Raising a lower bound with batches of operators: 6 electrons in 5 orbitals of propiolactone with its C3–H7 bond stretched to 2.20 Å

Propiolactone (C₃H₄O₂, SMILES O=C1CCO1, with its heavy atoms numbered from the left), with its C3–H7 bond stretched from 1.09 to 2.20 Å. Bond lengths in Å: C2–C3 1.52. We keep 6 electrons in 5 localized RHF/6-31G* orbitals, and freeze the other 32. Filled in the mean field: 1 = σ(C2–C3), 2 = p(O1), 3 = σ(C3–H7). Empty: 4 = σ*(C3–H7), 5 = σ*(C2–C3).

Let a_p and b_p remove an up and a down electron from orbital p, and E_pq = a_p†a_q + b_p†b_q. Then H = Σ h_pq E_pq + ½ Σ (pq|rs) (E_pq E_rs − δ_qr E_ps) is defined by these rounded integrals, with h_pq = h_qp and (pq|rs) = (qp|rs) = (rs|pq). Any others are set to zero. That can drop small repulsion integrals. With that and the rounding, this H is only a model of the active space. Energies are in millihartree.
h11 = −2788, h22 = −2211, h33 = −1834, h44 = −1712, h55 = −1809, h12 = −59, h13 = −30, h14 = −9, h15 = −33, h23 = 14, h24 = 1, h25 = −36, h34 = −288, h35 = 65, h45 = 55
(11|11) = 721, (11|22) = 306, (11|33) = 325, (11|44) = 359, (11|55) = 638, (22|22) = 729, (22|33) = 177, (22|44) = 180, (22|55) = 328, (33|33) = 434, (33|44) = 447, (33|55) = 320, (44|44) = 493, (44|55) = 358, (55|55) = 618
(12|12) = 6, (13|13) = 17, (14|14) = 18, (15|15) = 151, (25|25) = 23, (34|34) = 166, (35|35) = 13, (45|45) = 19
(11|12) = −11, (11|13) = −5, (11|14) = −12, (11|15) = 15, (11|23) = −4, (11|25) = 44, (11|34) = 125, (11|35) = −28, (11|45) = −4, (22|12) = 20, (22|13) = −2, (22|14) = −3, (22|15) = 56, (22|23) = −5, (22|24) = 7, (22|25) = −71, (22|34) = 30, (22|35) = −12, (22|45) = −7, (33|12) = −10, (33|13) = 17, (33|14) = 18, (33|15) = −52, (33|24) = −6, (33|25) = 20, (33|34) = −7, (33|45) = −4, (44|12) = −14, (44|13) = 14, (44|14) = 15, (44|15) = −74, (44|24) = −6, (44|25) = 24, (44|34) = 7, (55|12) = −7, (55|13) = −6, (55|14) = −10, (55|15) = 15, (55|23) = −4, (55|25) = 39, (55|34) = 125, (55|35) = −21
(12|15) = 20, (12|25) = −2, (12|34) = −8, (13|14) = 16, (13|15) = −15, (13|23) = −2, (13|24) = −2, (13|34) = 7, (13|35) = −8, (13|45) = −13, (14|15) = −9, (14|23) = −2, (14|24) = −3, (14|35) = −10, (14|45) = −15, (15|25) = −6, (15|34) = −41, (15|35) = −8, (15|45) = −8, (23|34) = −3, (23|35) = 2, (23|45) = 2, (24|35) = 2, (24|45) = 2, (25|34) = 13, (34|35) = −6, (34|45) = 6, (35|45) = 14

E₀ is the lowest energy of this finite-basis H for 6 electrons with total spin 0. ⟨H⟩ is linear in the moments γ_pq = ⟨E_pq⟩ and Γ(pq|rs) = ⟨E_pq E_rs⟩ − δ_qr γ_ps, the spin-free one- and two-electron reduced density matrices (RDMs). As H is real, we can take the state to be real, with γ_pq = γ_qp and Γ(pq|rs) = Γ(rs|pq) = Γ(qp|sr). Minimizing ⟨H⟩ over all values of the moments that meet a chosen set of necessary conditions is a semidefinite program, and gives a lower bound (the variational 2-RDM method, or bootstrap).

Our operators are the excitations E_pq, the triplet excitations M_pq = √6 b_p†a_q, the singlet pairs S_pq = b_q a_p + b_p a_q, the triplet pairs T_pq = √6 a_q a_p, the hole pairs S† and T†, and c_p = √2 a_p and c†. The square roots only clear fractions. Averaging a state over all directions of its spin leaves γ and Γ unchanged, so we always do so, for trial states too. Then γ and Γ determine the averages of our operators' products.

The N-representability conditions that we impose are:
- Sum rules, two for the number of electrons and one for the total spin: Σ γ_pp = 6, Σ_r Γ(pq|rr) = 5γ_pq and Σ_r Γ(pr|rq) = −γ_pq.
- Box bounds: 0 ≤ γ_pp ≤ 2, 0 ≤ Γ(pp|qq) ≤ 4, and any other γ is within ±1 and Γ within ±2.
- ⟨A†A⟩ ≥ 0 for each single operator A above.
- The square O†O has ⟨O†O⟩ ≥ 0 for every real combination O of the operators in a chosen basis, so that their moment matrix ⟨A†B⟩ is positive semidefinite. It has a block for each type of operator, and the constant 1 counts as type E. Complete blocks give the P (S, T), Q (S†, T†) and G (E, M) conditions.

This H is small enough to diagonalize, so we do that first. To make a trial state, we take the main kets of the exact lowest state, and optimize and round their amplitudes. This trial state, which we don't normalize, gives an upper bound. In its kets, pq creates the singlet pair a_p†b_q† + a_q†b_p†, and pp creates a_p†b_p†.
ψ = 200|11 22 33⟩ − 66|11 22 44⟩ − 16|22 33 55⟩ + 5|22 44 55⟩ + 4|11 22 45⟩ − 3|13 22 45⟩ − 2|11 33 55⟩ − |11 25 34⟩ − |12 33 55⟩ + |15 22 34⟩ − |15 22 44⟩
Its energy is U ≈ −8665.799, and its correlation energy, counted from its first ket, is 70. The orbitals hold 1.99, 2.00, 1.80, 0.20 and 0.01 electrons. By the gap we mean U minus the lower bound, and by a gain or loss a rise or fall of the lower bound. We also solve with complete blocks beforehand, and use that bound and E₀ to judge our progress and decide when to stop.

We start from 47 operators, and add 10 by a quick search that, after each solve, takes the candidate with the highest estimated gain per operator. That gives this basis:
Complete blocks: c, c†
Block E: 1, E11, E15, E21, E22, E25, E33, E34, E43, E44, E51, E55
Block M: all but M12, M21, M24, M31, M41, M45, M52 and M53
Block S: S11, S15, S22, S33, S34, S44, S55
Block S†: S11†, S15†, S22†, S33†, S34†, S44†, S55†
Block T: T15, T34
Block T†: T15†, T34†
The bound is then −8769.1.

For a large molecule, one solve for each operator is too slow, so here we add batches of up to 5. A candidate is an operator or small group that would give its block a negative eigenvalue at the minimizer, and its square is that of the lowest eigenvector. In each round we shortlist up to 80 candidates, by cheap estimates that use ψ. Choices are made before rounding, and ties or very near ties are broken arbitrarily. Gains, losses and computed bounds follow from the rounded gaps, so a very small gain or loss shows as zero. Moments, matrix entries, weights and other diagnostics are each rounded from unrounded values, so they can disagree in the last digits, or show as zero when small. Numbers are computed in floating point unless they are called proved. Proved bounds are rounded outwards, and the windows between them come from the printed numbers, as do percentages. By the minimizer we mean the optimal moments, taken near their analytic centre if they aren't unique.

If a square averages to −v at the minimizer, forcing it up to zero should raise the bound by about kv²/2, where k is its stiffness. A new operator often gains more than that, since it allows other squares too. One extra solve gives the stiffness of every square: 1/k = gᵀ(∇²Φ)⁻¹g, where g is the gradient of that average with respect to the independent moments, and Φ = −μ Σ log det is the interior-point solver's barrier, summed over the blocks and scalar inequalities, at the central path's point with μ = gap/200.

Candidates can overlap, if they push the minimizer the same way. With C_ij = g_iᵀ(∇²Φ)⁻¹g_j, the overlap of two is C_ij/√(C_ii C_jj), and a batch's joint estimate is the maximum of w·v − wᵀCw/2 over weights w ≥ 0. We fill batches in several ways: by violation per operator, by estimate per operator, by whatever adds most to the joint estimate per operator, and by estimate within each of the two most promising blocks, if that gives a full batch that is new. To offset the factors √6, we divide the violations in blocks M, T and T† by 3 before comparing them. We then solve again for each batch and keep the best. The gains of single candidates and pairs are shown only for comparison, and the pairs are mostly those with the lowest and highest overlaps.

The dual solution is a certificate: it writes ⟨H⟩ as the bound plus nonnegative terms, such as weighted squares. A term's slack is its value in ψ, so the slacks add up to the gap and show where the bound, or ψ, falls short. In a tight certificate, an operator's square can therefore have a large weight only if the operator nearly annihilates ψ. A certificate's split into squares isn't unique, so squares that we quote in different places can come from different splits.

Round 1. The gap is 103.3.
Slack in each block or other part of the certificate, leaving out any that rounds to zero: box bounds 24, E 10, M 41, S 1, S† 2, c 7, c† 18.
Terms with most slack, taking at most one from each block: the square of M13 + 0.32 M14 − 0.31 M43 + 0.3 M54 + … with weight 43 has 30; the square of c1† + 0.43 c2† + 0.25 c3† + 0.2 c4† + … with weight 172 has 17; 6.2(2 + Γ(23|44)) has 12.
The candidates in any of the batches:
add | lowest eigenvector of the enlarged matrix | eigenvalue −v | eigenvector's square in ψ | k | kv²/2 | gain
E14 | 0.7 E14 − 0.6 E55 + 0.3 E33 − 0.2 E11 + … | −1.6 | 0.03 | 12 | 15 | 29.7
E23 | 0.7 E23 + 0.5 E44 − 0.4 E11 + 0.1 E33 + … | −2.5 | 0.09 | 16 | 50 | 16.6
E31 | 0.7 E31 + 0.6 E21 − 0.4 E34 − 0.2 E22 + … | −1.0 | 0.10 | 81 | 41 | 44.2
E32 | 0.7 E32 + 0.5 E44 − 0.4 E11 + 0.2 E33 + … | −2.3 | 0.19 | 16 | 42 | 13.2
M12 | 0.7 M12 + 0.5 M34 + 0.4 M13 − 0.1 M43 + … | −4.8 | 0.06 | 3.2 | 37 | 24.8
M24 | 0.7 M24 − 0.4 M35 − 0.4 M34 + 0.3 M13 + … | −5.1 | 0.19 | 4.2 | 55 | 35.9
S12† | 0.7 S12† + 0.5 S34† − 0.5 S33† − 0.2 S44† + … | −0.20 | 0.014 | 110 | 2.2 | 2.4
S13† | 0.7 S13† + 0.7 S34† + 0.2 S33† + 0.09 S44† + … | −0.69 | 0.006 | 130 | 31 | 34.5
S14† | 0.7 S14† + 0.6 S33† + 0.3 S44† + 0.1 S34† + … | −0.52 | 0.078 | 160 | 22 | 33.6
S24† | 0.7 S24† + 0.7 S34† + 0.2 S22† − 0.1 S33† + … | −1.0 | 0.01 | 58 | 29 | 15.3
S25† | 0.7 S25† + 0.7 S34† + 0.1 S44† + 0.1 S33† + … | −1.3 | 0.03 | 19 | 16 | 8.1
S35† | 0.6 S11† − 0.5 S35† − 0.4 S33† − 0.2 S15† + … | −0.18 | 0.068 | 57 | 0.9 | 2.1
T12† | 0.7 T34† − 0.7 T12† + 0.04 T15† | −0.57 | 0.002 | 9.2 | 1.5 | 1.8
T13† | 0.7 T34† − 0.7 T13† + 0.06 T15† | −1.9 | <0.01 | 16 | 29 | 26.6
T14† | 0.7 T34† + 0.7 T14† + 0.2 T15† | −0.40 | 0.020 | 29 | 2.3 | 4.6
T24† | 0.7 T24† + 0.7 T34† + … | −2.9 | <0.01 | 12 | 50 | 13.0
T25† | 0.7 T34† + 0.7 T25† + … | −2.8 | <0.01 | 3.4 | 13 | 3.7
Some pairs of them:
one | other | overlap | gain from both
E14 | S13† | 0.55 | 39.1
E14 | S35† | −0.58 | 39.8
E23 | E32 | 0.99 | 16.6
E23 | T24† | 0.97 | 16.8
The batches:
filled by | candidates | sum of estimates | joint estimate | gain
most violated | E23; E32; M24; E14; M12 | 199 | 100 | 77.6
highest estimates | M24; T24†; E23; E32; E31 | 238 | 88 | 72.8
best joint estimate | M24; S13†; T24†; S35†; S24† | 165.9 | 134 | 78.1
block T† only | T24†; T13†; T25†; T14†; T12† | 95.8 | 99 | 63.3
block S† only | S13†; S24†; S14†; S25†; S12† | 100.2 | 91 | 74.7
We keep M24, S13†, S24†, S35† and T24†. Since M24 puts an electron into the nearly full p(O1), it nearly annihilates ψ, and its square averages to only 0.0001 there. The new certificate has M24 in the square of M24 + 0.41 M14 + 0.37 M25 + 0.09 M13 + …, with weight 22, and its cross terms with M24 supply all of the coefficient −4 of Γ(13|42) in ⟨H⟩.

Round 2. The gap is 25.17.
Terms with most slack: the square of M14 + 0.98 M11 + 0.96 M54 + 0.7 M34 + … with weight 6.5 has 9; the square of E15 − 0.53 E11 − 0.46 E44 + 1.87 + … with weight 228 has 2.8; the square of c5 + 0.38 c4 + … with weight 77 has 2.8.
The off-diagonal moments that lower the minimizer's energy most, relative to ψ, are Γ(14|55) = 0.91 (0.00 in ψ; coefficient −20 in ⟨H⟩, counting every term with this moment), Γ(15|15) = −0.22 (−0.16 in ψ; coefficient 151 in ⟨H⟩) and γ45 = −0.10 (−0.01 in ψ; coefficient 110 in ⟨H⟩).
The candidates in any of the batches:
add | eigenvector | −v | in ψ | k | kv²/2 | gain
E14 | 0.7 E14 − 0.6 E55 + 0.4 E22 − 0.2 E11 + … | −1.1 | 0.02 | 7.8 | 4.7 | 4.52
E41 | 0.7 E55 − 0.5 E22 − 0.4 E41 + 0.3 E11 + … | −0.54 | 0.37 | 13 | 1.9 | 8.05
E45 | 0.7 E45 + 0.7 E15 + 0.1 E55 − 0.05 E33 + … | −0.46 | 0.012 | 46 | 4.9 | 8.37
E52 | 0.7 E25 + 0.4 E34 + 0.3 E11 + 0.05 E52 + … | −0.0037 | 0.010 | 25000 | 0.17 | 0.37
E54 | 0.6 E55 + 0.6 E54 − 0.3 E44 − 0.3 E33 + … | −0.14 | 0.11 | 490 | 4.8 | 5.17
M45 | 0.7 M45 + 0.6 M15 − 0.3 M24 + 0.2 M44 + … | −1.6 | 0.03 | 6.0 | 7.7 | 11.24
S12 | 0.8 S44 + 0.4 S55 − 0.3 S15 − 0.1 S12 + … | −0.021 | 0.039 | 480 | 0.11 | 0.19
S13 | 0.8 S55 + 0.5 S34 + 0.4 S15 − 0.06 S13 + … | −0.0055 | 0.014 | 3500 | 0.05 | 0.14
S25 | 0.7 S25 + 0.7 S44 + 0.2 S33 + 0.1 S34 + … | −0.41 | 0.010 | 7.7 | 0.65 | 0.86
S35 | 0.7 S35 + 0.6 S34 + 0.3 S44 + 0.08 S33 + … | −0.062 | 0.0077 | 280 | 0.54 | 3.42
S45 | 0.7 S45 − 0.6 S15 + 0.2 S55 − 0.2 S44 + … | −0.50 | 0.019 | 53 | 6.6 | 8.97
S12† | 0.7 S12† + 0.7 S24† − 0.2 S33† − 0.1 S44† + … | −0.43 | 0.007 | 39 | 3.6 | 4.04
S14† | 0.8 S14† + 0.4 S34† − 0.4 S15† + 0.2 S13† + … | −0.067 | 0.015 | 6.6 | 0.01 | 3.59
S23† | 0.7 S23† − 0.5 S34† + 0.2 S13† + 0.2 S22† + … | −0.027 | 0.0021 | 0.47 | <0.01 | 0.42
S25† | 0.8 S25† + 0.5 S33† + 0.3 S44† + 0.2 S34† + … | −0.19 | 0.045 | 8.3 | 0.15 | 2.58
S45† | 0.6 S15† + 0.5 S33† + 0.4 S11† − 0.3 S45† + … | −0.27 | 0.19 | 250 | 9.1 | 11.69
T35 | 0.7 T35 + 0.7 T34 + 0.3 T15 | −0.045 | 0.018 | 150 | 0.15 | 0.43
Some pairs of them:
one | other | overlap | gain from both
E14 | E41 | 1.00 | 8.80
E14 | E45 | 0.97 | 9.33
E14 | S35 | −0.32 | 7.76
S25 | T35 | 0.06 | 1.21
The batches:
filled by | candidates | sum of estimates | joint estimate | gain
most violated | E14; E41; M45; S45; E45 | 25.8 | 8.0 | 15.38
highest estimates | S45†; M45; S45; E54; E45 | 33.1 | 12 | 16.48
best joint estimate | S45†; M45; S35; T35; E52 | 17.66 | 16 | 16.48
block S only | S45; S25; S35; S12; S13 | 7.95 | 12 | 12.96
block S† only | S45†; S12†; S25†; S14†; S23† | 12.86 | 11 | 16.58
We keep S12†, S14†, S23†, S25† and S45†.

Round 3. The gap is 8.59.
The candidates in any of the batches:
add | eigenvector | −v | in ψ | k | kv²/2 | gain
E13, E54 | 0.5 E55 − 0.5 E13 + 0.4 E54 − 0.3 E44 + … | −0.061 | 0.030 | 670 | 1.2 | 3.20
E14 | 0.6 E14 + 0.5 E15 − 0.3 E55 + 0.3 E33 + … | −0.024 | 0.0030 | 1200 | 0.35 | 0.87
E35 | 0.7 E35 + 0.7 E34 + 0.2 E43 + 0.1 E44 + … | −0.042 | 0.0066 | 980 | 0.86 | 1.01
E45 | 0.8 E45 + 0.4 E34 + 0.4 E55 + 0.2 E15 + … | −0.044 | 0.013 | 570 | 0.55 | 1.02
E52 | 0.7 E25 − 0.6 E15 + 0.3 E34 + 0.03 E52 + … | −0.0022 | 0.0048 | 48000 | 0.12 | 0.31
M21 | 0.6 M21 + 0.5 M11 − 0.3 M33 − 0.3 M13 + … | −0.0088 | 0.0077 | 2600 | 0.10 | 0.24
M41 | 0.5 M34 + 0.5 M35 + 0.5 M15 + 0.06 M41 + … | −0.015 | 0.020 | 3400 | 0.38 | 0.60
M45 | 0.7 M45 + 0.6 M44 − 0.3 M55 − 0.2 M33 + … | −0.27 | 0.033 | 43 | 1.6 | 2.18
M52 | 0.7 M25 − 0.5 M15 + 0.4 M24 − 0.03 M52 + … | −0.0043 | 0.0078 | 8000 | 0.07 | 0.16
M53 | 0.7 M15 + 0.4 M33 − 0.4 M55 + 0.06 M53 + … | −0.018 | 0.020 | 1100 | 0.18 | 0.62
S13 | 0.9 S55 + 0.2 S44 + 0.2 S15 − 0.08 S13 + … | −0.010 | 0.015 | 3800 | 0.19 | 0.25
S35 | 0.7 S35 + 0.5 S34 + 0.4 S44 − 0.1 S15 + … | −0.074 | 0.0092 | 220 | 0.60 | 1.61
S45 | 0.7 S45 + 0.6 S55 − 0.3 S44 + 0.2 S34 + … | −0.077 | 0.0036 | 190 | 0.56 | 1.17
T13† | 0.8 T34† − 0.5 T13† + 0.3 T15† + … | −0.020 | 0.0028 | 410 | 0.08 | 0.25
Some pairs of them:
one | other | overlap | gain from both
E13, E54 | M45 | 0.88 | 3.52
E35 | M41 | 0.18 | 1.36
E45 | M53 | −0.30 | 1.65
M45 | S45 | 0.86 | 2.21
The batches:
filled by | candidates | sum of estimates | joint estimate | gain
most violated | M45; S45; S35; E45; E35 | 4.17 | 1.8 | 2.60
highest estimates | M45; E35; E13, E54; S35 | 4.26 | 1.8 | 3.78
best joint estimate | M45; S13; E52; T13†; M41 | 2.37 | 2.4 | 3.16
block M only | M45; M41; M53; M21; M52 | 2.33 | 2.2 | 3.34
block E only | E35; E13, E54; E45; E14 | 2.96 | 1.9 | 4.14
We keep E13, E14, E35, E45 and E54.

Round 4. The gap is 4.45.
Slack by part: E 2.16, M 0.54, S 0.09, S† 1.51, T† 0.15.
Terms with most slack: the square of E13 + 0.89 E15 − 0.87 E55 + 1.44 + … with weight 62 has 1.2; the square of S11† − 0.35 S12† − 0.27 S23† + 0.25 S15† + … with weight 86 has 0.7.
The candidates in any of the batches:
add | eigenvector | −v | in ψ | k | kv²/2 | gain
E23 | 0.7 E23 + 0.5 E13 + 0.2 E34 + 0.2 E55 + … | −0.0029 | 0.0031 | 4000 | 0.02 | 0.06
E24 | 0.7 E24 + 0.5 E25 − 0.4 E14 + 0.2 E15 + … | −0.0056 | 0.0022 | 2400 | 0.04 | 0.09
E31 | 0.7 E45 + 0.5 E13 − 0.2 E25 − 0.2 E31 + … | −0.0074 | 0.013 | 9100 | 0.25 | 0.47
E41 | 0.5 E55 − 0.4 E44 − 0.4 E33 − 0.04 E41 + … | −0.0028 | 0.0043 | 36000 | 0.14 | 0.34
E52 | 0.6 E25 + 0.5 E34 − 0.5 E15 + 0.04 E52 + … | −0.0025 | 0.0035 | 76000 | 0.24 | 0.37
E53 | 0.6 E34 + 0.5 E15 + 0.3 E14 − 0.03 E53 + … | −0.0019 | 0.0016 | 29000 | 0.05 | 0.15
M12 | 0.6 M44 − 0.6 M11 + 0.3 M12 − 0.3 M33 + … | −0.0056 | 0.0073 | 3100 | 0.05 | 0.12
M21 | 0.7 M21 + 0.5 M44 − 0.4 M33 − 0.1 M22 + … | −0.0077 | 0.0042 | 1100 | 0.03 | 0.08
M41 | 0.7 M44 − 0.5 M11 + 0.3 M35 + 0.05 M41 + … | −0.012 | 0.016 | 1700 | 0.12 | 0.24
M52 | 0.6 M25 − 0.6 M15 + 0.3 M24 − 0.03 M52 + … | −0.0042 | 0.0054 | 9600 | 0.08 | 0.11
M53 | 0.6 M34 + 0.5 M15 − 0.4 M35 + 0.04 M53 + … | −0.0066 | 0.0059 | 2700 | 0.06 | 0.15
S12 | 0.9 S55 + 0.4 S44 + 0.1 S33 − 0.04 S12 + … | −0.0026 | 0.0029 | 19000 | 0.06 | 0.07
T12† | 0.7 T34† − 0.7 T12† − 0.08 T24† + … | −0.023 | 0.0018 | 1.9 | <0.01 | 0.01
T35† | 0.8 T24† − 0.6 T34† + 0.3 T15† + 0.09 T35† | −0.0044 | 0.0019 | 8700 | 0.08 | 0.12
Some pairs of them:
one | other | overlap | gain from both
E23 | M21 | 0.80 | 0.13
E24 | M21 | 0.74 | 0.13
E24 | T35† | −0.11 | 0.22
M41 | M52 | 0.04 | 0.35
The batches:
filled by | candidates | sum of estimates | joint estimate | gain
most violated | T12†; E31; E24; M41; E23 | 0.43 | 0.39 | 0.82
highest estimates | E31; E52; E41; M41; M52 | 0.83 | 0.60 | 1.29
best joint estimate | E31; E52; M41; T35†; S12 | 0.75 | 0.68 | 1.17
block E only | E31; E52; E41; E53; E24 | 0.72 | 0.54 | 1.43
block M only | M41; M52; M53; M12; M21 | 0.34 | 0.26 | 0.72
We keep E24, E31, E41, E52 and E53.

Round 5. The gap is 3.02.
Slack by part: E 1.82, M 0.42, S 0.03, S† 0.62, T† 0.13.
Terms with most slack: the square of E55 + 0.94 E11 − 0.74 E15 − 1.61 + … with weight 73 has 0.9; the square of S23† − 0.88 S11† − 0.65 S13† + 0.43 S12† + … with weight 34 has 0.29.
The candidates in any of the batches:
add | eigenvector | −v | in ψ | k | kv²/2 | gain
E12 | 0.6 E21 + 0.4 E11 + 0.4 E55 − 0.2 E12 + … | −0.00084 | 0.0010 | 95000 | 0.03 | 0.11
E23 | 0.7 E23 − 0.4 E13 + 0.4 E25 − 0.3 E21 + … | −0.0026 | 0.0052 | 7500 | 0.03 | 0.04
E32 | 0.7 E45 + 0.5 E13 + 0.2 E35 + 0.09 E32 + … | −0.0016 | 0.013 | 27000 | 0.03 | 0.06
M31 | 0.7 M15 − 0.5 M23 − 0.2 M35 + 0.05 M31 + … | −0.0013 | 0.0030 | 14000 | 0.01 | 0.06
M41 | 0.8 M44 − 0.5 M11 + 0.2 M35 + 0.03 M41 + … | −0.0029 | 0.0072 | 5300 | 0.02 | 0.06
M45 | 0.6 M44 − 0.6 M55 + 0.3 M45 + 0.3 M33 + … | −0.0041 | 0.0090 | 2300 | 0.02 | 0.07
M52 | 0.7 M25 − 0.5 M15 + 0.3 M23 − 0.02 M52 + … | −0.0019 | 0.0028 | 11000 | 0.02 | 0.04
M53 | 0.6 M34 + 0.6 M15 + 0.2 M55 + 0.024 M53 + … | −0.0014 | 0.0015 | 8500 | 0.01 | 0.03
S12 | 0.7 S55 + 0.6 S44 + 0.3 S34 − 0.024 S12 + … | −0.0010 | 0.0016 | 20000 | 0.01 | 0.02
S13, S23, S45 | 0.8 S45 + 0.5 S55 − 0.2 S44 − 0.1 S34 + … | −0.0059 | 0.0033 | 3300 | 0.06 | 0.12
S13, S45 | 0.8 S45 + 0.5 S55 − 0.2 S44 − 0.1 S34 + … | −0.0047 | 0.0024 | 3200 | 0.04 | 0.07
S14 | 0.6 S55 − 0.5 S15 + 0.5 S44 − 0.03 S14 + … | −0.00019 | 0.0012 | 39000 | <0.01 | 0.00
T12† | 0.7 T34† + 0.7 T12† + 0.2 T24† − 0.07 T15† | −0.0054 | 0.0017 | 60 | <0.01 | 0.00
T35† | 0.7 T34† − 0.6 T24† − 0.4 T15† − 0.07 T35† | −0.0020 | 0.0013 | 20000 | 0.04 | 0.05
Some pairs of them:
one | other | overlap | gain from both
M31 | M45 | 0.11 | 0.13
M45 | S13, S23, S45 | 0.70 | 0.13
M45 | S13, S45 | 0.70 | 0.10
M52 | M53 | −0.29 | 0.07
The batches:
filled by | candidates | sum of estimates | joint estimate | gain
most violated | E23; S13, S45; T12†; E32 | 0.10 | 0.08 | 0.18
highest estimates | T35†; E12; E32; E23; M41 | 0.15 | 0.12 | 0.30
best joint estimate | T35†; E12; E32; M41; M52 | 0.14 | 0.13 | 0.32
block S only | S13, S23, S45; S12; S14 | 0.07 | 0.08 | 0.18
block M only | M41; M45; M52; M31; M53 | 0.08 | 0.08 | 0.25
We keep E12, E32, M41, M52 and T35†.

With 25 operators added, the bound is −8668.502 and the gap is 2.703. We stop here, because little is left to gain in this way.

Gains from completing one block: E → 0.034; M → 0.192; S → 0.181; T → 0.000; T† → 0.078.
Completing every block, which gives all of P, Q and G, would leave a gap of 2.320. Adding the T1 and T2 conditions as well, ⟨O†O + OO†⟩ ≥ 0 for every cubic O, would leave 0.878.

Call an orbital full if it holds over 1.5 electrons in ψ, empty if under 0.5, and otherwise half-full. This is what the bound loses when a whole class of operators is taken out of the basis, leaving aside the constant and any linear operators:
block | takes electrons from | puts them into | operators | loss
E | full | full | 8 | 80.1
E | empty | full | 6 | 85.5
E | full | empty | 5 | 37.7
E | empty | empty | 4 | 3.54
M | full | full | 6 | 0.101
M | empty | full | 6 | 1.18
M | full | empty | 5 | 1.23
M | empty | empty | 3 | 0.154
S | full, full | – | 3 | 0.93
S | empty, full | – | 2 | 0.39
S | empty, empty | – | 2 | 1.06
S† | – | full, full | 6 | 2.31
S† | – | empty, full | 6 | 0.77
S† | – | empty, empty | 3 | 1.98
T | empty, full | – | 2 | 0.000
T† | – | empty, full | 4 | 0.140

The sum-of-squares certificate for the conditions that we chose, rounded to rational numbers and verified in exact arithmetic, proves E₀ ≥ −8668.503. These are some of its main squares:
weight | operator | slack
393 | E15 − 0.21 E44 − 0.17 E33 + 0.51 + … | 0.46
145 | E55 + 0.99 E11 + 0.42 E34 − 1.26 + … | 0.46
126 | M15 + 0.15 M25 − 0.14 M35 + 0.1 M44 + … | 0.16
96 | E34 + 0.33 E43 − 0.3 E33 + 0.64 + … | 0.23
10 | M34 + 0.96 M24 − 0.33 M43 + 0.21 M14 + … | 0.04
9.0 | S44 + 0.88 S34 + 0.87 S55 − 0.5 S15 + … | 0.03
The sum E33 + E44 counts the electrons in σ(C3–H7) and σ*(C3–H7) together, and that number fluctuates much less than its parts: its variance is 0.0007 in ψ, against 0.35 for E44 alone.
The sum E11 + E55 counts the electrons in σ(C2–C3) and σ*(C2–C3) together, and that number fluctuates much less than its parts: its variance is 0.0012 in ψ, against 0.027 for E55 alone.
Since M15 puts an electron into the nearly full σ(C2–C3), it nearly annihilates ψ, and its square averages to only 0.039 there.

With the trial state, we have proved −8668.503 ≤ E₀ ≤ −8665.798, a window of 2.705, or 3.9% of ψ's correlation energy. Our earlier diagonalization gave E₀ ≈ −8666.675, so the lower bound is off by 1.828 and the upper by 0.877.